Thermal correlation of the spin-½ Ising model in a tilted field on the alternating chain at T = 2

The infinite alternating chain has sites A and B in each cell (x). With a bare letter meaning cell 0, the bonds of type 1 are the translates of A–B; those of type 2 are the translates of A–B(−1). Each site has Pauli matrices X, Y, Z, and H is the sum of ZᵢZⱼ over bonds of type 1, −(1/2) ZᵢZⱼ over bonds of type 2 and −Xᵢ − Zᵢ over sites. Bound ⟨Z₁Z₂⟩, where spin 1 is on A and spin 2 is on B, in any equilibrium state at temperature T = 2 that has all of H's symmetries.

Bounds are rounded outwards (lower ones down, upper ones up), unless marked "about". Gaps come from the printed numbers.

In equilibrium no local operator a can lower the free energy, which gives the energy–entropy balance ⟨a†[H,a]⟩/T ≥ ⟨a†a⟩ ln(⟨a†a⟩/⟨aa†⟩). The right side is convex, and so at least its tangent (1 + t)⟨a†a⟩ − c⟨aa†⟩ whenever c ≥ eᵗ.

Number the nearby sites 3 = B(−1), 4 = A(1). Then [H, X₁] = 2iY₁Z₂ − iY₁Z₃ − 2iY₁ and [H, Z₁] = 2iY₁, and so on. Symmetry, with complex conjugation, reduces the averages needed below to m₁ = ⟨Z₁Z₂⟩, m₂ = ⟨Z₁⟩, m₃ = ⟨X₁⟩, m₄ = ⟨Z₁Z₃⟩, m₅ = ⟨Z₁Z₂Z₃⟩, m₆ = ⟨Z₂Z₃⟩, m₇ = ⟨X₁Z₂⟩, m₈ = ⟨Y₁Y₂⟩, m₉ = ⟨X₁Z₂Z₃⟩, m₁₀ = ⟨X₁X₂⟩ and m₁₁ = ⟨X₁Z₃⟩. Each inequality is scaled to whole numbers.

For a lower bound:
a = X₂ + iY₂ + Z₁X₂ + iZ₁Y₂ has ⟨a†a⟩ = 4 − 4m₁, ⟨aa†⟩ = 4 + 4m₁ + 8m₂ and ⟨a†[H,a]⟩ = −4m₂ + 8m₃ + 4m₄ + 4m₅ − 4m₆, and with t = 1, c = 11/4 gives 3 + 19m₁ + 20m₂ + 4m₃ + 2m₄ + 2m₅ − 2m₆ ≥ 0.
a = −iY₂ − Z₂ − Z₁X₂ has ⟨a†a⟩ = 3 − 2m₁ + 2m₃, ⟨aa†⟩ = 3 + 2m₁ − 2m₃ and ⟨a†[H,a]⟩ = 8 − 6m₁ + 8m₃ + 2m₄ − 2m₆ − 2m₇ − 2m₈ − m₉, and with t = 2, c = 15/2 gives 35 + 36m₁ − 34m₃ + 2m₄ − 2m₆ − 2m₇ − 2m₈ − m₉ ≥ 0.
a = X₂ − iY₂ − Z₁X₂ + iZ₁Y₂ has ⟨a†a⟩ = 4 − 4m₁, ⟨aa†⟩ = 4 + 4m₁ − 8m₂ and ⟨a†[H,a]⟩ = 16 − 16m₁ + 4m₂ + 8m₃ + 4m₄ − 4m₅ − 4m₆, and with t = 2, c = 15/2 gives 13 + 17m₁ − 29m₂ + 2m₃ + m₄ − m₅ − m₆ ≥ 0.
The positive operator (1 − Z₁)(1 + Z₂Z₃) gives 1 − m₂ − m₅ + m₆ ≥ 0.
Stationarity, ⟨[H, Y₁Z₂]⟩ = 0, gives −2m₁ − 2m₃ + 2m₇ + 2m₈ + m₉ = 0.
Added with weights 14, 2, 9, 19, 2, these make 248 + 487m₁ + 2m₃ + 41m₄ − 22m₆ ≥ 0. As no m exceeds 1 in size, m₁ ≥ −313/487, about −0.643.

For an upper bound:
a = X₂ − X₁ + iY₁Z₂ − iZ₁Y₂ has ⟨a†a⟩ = 4 + 4m₁ + 4m₈ − 4m₁₀, ⟨aa†⟩ = 4 − 4m₁ − 4m₈ − 4m₁₀ and ⟨a†[H,a]⟩ = −8 − 8m₁ + 16m₂ + 4m₄ + 4m₆ − 8m₈ + 8m₁₀, and with t = 1/2, c = 5/3 gives −5 − 25m₁ + 12m₂ + 3m₄ + 3m₆ − 25m₈ + 5m₁₀ ≥ 0.
a = X₂ − iY₂ + Z₁X₂ − iZ₁Y₂ has ⟨a†a⟩ = 4 + 4m₁ + 8m₂, ⟨aa†⟩ = 4 − 4m₁ and ⟨a†[H,a]⟩ = 4m₂ + 8m₃ + 4m₄ + 4m₅ + 4m₆ + 8m₇, and with t = 1, c = 11/4 gives 3 − 19m₁ − 14m₂ + 4m₃ + 2m₄ + 2m₅ + 2m₆ + 4m₇ ≥ 0.
a = X₂ + iY₂ − Z₁X₂ − iZ₁Y₂ has ⟨a†a⟩ = 4 + 4m₁ − 8m₂, ⟨aa†⟩ = 4 − 4m₁ and ⟨a†[H,a]⟩ = −16 − 16m₁ + 28m₂ + 8m₃ + 4m₄ − 4m₅ + 4m₆ − 8m₇, and with t = −1, c = 3/8 gives −13 − 19m₁ + 28m₂ + 8m₃ + 4m₄ − 4m₅ + 4m₆ − 8m₇ ≥ 0.
a = X₂ − iY₂ − Z₂ − iZ₁Y₂ has ⟨a†a⟩ = 4 + 2m₁ + 4m₂ + 2m₃ + 2m₇, ⟨aa†⟩ = 4 − 2m₁ − 2m₃ − 2m₇ and ⟨a†[H,a]⟩ = 4 − 2m₁ + 10m₂ + 10m₃ + 3m₄ + 2m₅ + 2m₆ + 2m₇ + m₁₁, and with t = 3/2, c = 9/2 gives 20 − 30m₁ − 10m₂ − 18m₃ + 3m₄ + 2m₅ + 2m₆ − 26m₇ + m₁₁ ≥ 0.
Stationarity, ⟨[H, Y₁Z₂]⟩ = 0, gives −2m₁ − 2m₃ + 2m₇ + 2m₈ + m₉ = 0.
Added with weights 4, 22, 11, 4, 50, these make −17 − 947m₁ + 8m₂ + 4m₃ + 112m₄ + 8m₅ + 108m₆ − 4m₇ + 50m₉ + 20m₁₀ + 4m₁₁ ≥ 0. As no m exceeds 1 in size, m₁ ≤ 301/947, about 0.318.

Imposing this for every a on k connected sites, at 12 equally spaced t up to ±2.2, with stationarity and positive density matrices on k + 1 sites, is a semidefinite program. Gaps are relative to the size of a 14-site cluster's uncertified −0.20.
k | shapes of k sites | unknown averages | m₁ ≥ | m₁ ≤ | gap | time
1 | 1 | 10 | −0.951 | 0.526 | 739% | 0.08 s
2 | 2 | 29 | −0.343 | −0.096 | 124% | 0.3 s
3 | 1 | 115 | −0.255 | −0.161 | 47% | 2 s

At k = 3, the range is [−1.000, 0.798] without the balance inequalities, [−0.323, 0.043] with only the negative t, [−0.280, −0.125] with only the positive t, and [−0.257, −0.151] with four t up to ±1.8. Leaving out stationarity gives [−0.309, −0.106]. At other temperatures, with the t spaced to suit, it is [−0.111, −0.102] at T = 8, [−0.189, −0.156] at T = 4, [−0.243, −0.064] at T = 1 and [−0.135, 0.025] at T = 1/2.